Spectral gap of a quantum graph with 14 vertices and 17 wires

The wires are BD, DG, EG, HJ of length 1; AC, BC, BE, DF of length 2; CL, EI of length 3; AB, AK, FH, FM, GN, HI, IJ of length 4. The Hamiltonian is −d²/dx², with ψ continuous and outgoing slopes that add up to zero at each vertex, so λ₁ = 0. Bound the gap λ₂. How far does it rise when two vertices are merged?

Bounds are rounded outwards (lower ones down, upper ones up). Percentages and ratios come from the printed bounds.

Cutting AK, CL, FM or GN disconnects the graph, so rearrangement compares it only with an interval of the same length 46 (Nicaise): λ₂ ≥ π²/2116 ≥ 0.00466.

From above, take ψ linear on each wire, with A = 9, B = 3, C = 7, D = 0, E = 0, F = −4, G = 0, H = −8, I = −6, J = −8, K = 12, L = 9, M = −5, N = 0.

wire | ℓ | ∫ψ′² | ∫ψ | ∫ψ²
AB | 4 | 9 | 24 | 156
AC | 2 | 2 | 16 | 386/3
AK | 4 | 9/4 | 42 | 444
BC | 2 | 8 | 10 | 158/3
BD | 1 | 9 | 3/2 | 3
BE | 2 | 9/2 | 3 | 6
CL | 3 | 4/3 | 24 | 193
DF | 2 | 8 | −4 | 32/3
DG | 1 | 0 | 0 | 0
EG | 1 | 0 | 0 | 0
EI | 3 | 12 | −9 | 36
FH | 4 | 4 | −24 | 448/3
FM | 4 | 1/4 | −18 | 244/3
GN | 4 | 0 | 0 | 0
HI | 4 | 1 | −28 | 592/3
HJ | 1 | 0 | −8 | 64
IJ | 4 | 1 | −28 | 592/3
all | 46 | 187/3 | 3/2 | 5158/3

With its mean removed, λ₂ ≤ (187/3)/(5158/3 − (3/2)²/46) = 34408/949045 ≤ 0.03626.

On all such functions, ∫ψ′² − 0.033∫ψ² has the diagonal (0.89, 2.151, 1.256, 2.456, 1.767, 0.89, 2.184, 1.401, 0.7123, 1.195, 0.206, 0.3003, 0.206, 0.206) and the off-diagonals −1.0055 for ℓ = 1, −0.511 for ℓ = 2, −0.3498 for ℓ = 3 and −0.272 for ℓ = 4. Of its pivots 0.890, 2.07, 0.748, 1.83, 1.55, 0.742, 0.564, 1.27, 0.405, −0.326, 0.090, 0.112, 0.088, 0.176, one is negative, so these functions' gap exceeds 0.033. The rest of a general ψ vanishes at the vertices, adds its energy without a cross term, and costs at least π²/16. By Cauchy–Schwarz, 1/λ₂ ≤ 1/0.033 + 16/π², so λ₂ ≥ 0.03132. Dividing the wires into equal elements, the same two arguments give:

length | nodes | lower | upper | width/upper | time
1 | 43 | 0.03427 | 0.03440 | 0.38% | 2 ms
1/2 | 89 | 0.034292 | 0.034323 | 0.090% | 5 ms
1/4 | 181 | 0.0342967 | 0.0343043 | 0.022% | 20 ms
1/8 | 365 | 0.0342977 | 0.0342997 | 0.0058% | 0.1 s

On a wire of length ℓ, a solution of energy k² is fixed by its end values, which allows an exact count. The number of levels below k² is Σ⌊kℓ/π⌋ plus the number of negative Gaussian pivots of the vertex matrix with diagonal Σ cot kℓ and off-diagonals −1/sin kℓ.

Here every kℓ is below π, so only the pivots count.

k | pivots, A to N | count
0.18519 | 4.76, 11.1, 3.98, 9.81, 8.32, 3.96, 2.92, 6.80, 2.05, −2.28, 0.401, 0.323, 0.0013, 0.753 | 1
0.1852 | 4.76, 11.1, 3.98, 9.81, 8.32, 3.96, 2.92, 6.79, 2.05, −2.28, 0.401, 0.322, −0.00014, 2.36 | 2

The count alone gives 0.0342953 ≤ λ₂ ≤ 0.0342991, and its lower bound is 7.4 times the first one. The elements' best lower bound is sharper, so in all 0.0342977 ≤ λ₂ ≤ 0.0342991.

Merging is one constraint, so the new gap lies between λ₂ and λ₃. The same count gives λ₃ ≤ 0.07753, and is repeated for seven of the 91 pairs, starting where the trial ψ differs most.

merged | trial ψ at its vertices | new λ₂ ≥ | new λ₂ ≤ | change of midpoint
H with K | −8, 12 | 0.071124 | 0.071125 | +107%
A with M | 9, −5 | 0.044905 | 0.044906 | +31%
A with D | 9, 0 | 0.049070 | 0.049071 | +43%
E with H | 0, −8 | 0.043690 | 0.043691 | +27%
D with I | 0, −6 | 0.042263 | 0.042264 | +23%
F with H | −4, −8 | 0.036730 | 0.036731 | +7.1%
F with I | −4, −6 | 0.035134 | 0.035135 | +2.4%

Among these, the largest rise is 107%, for H with K.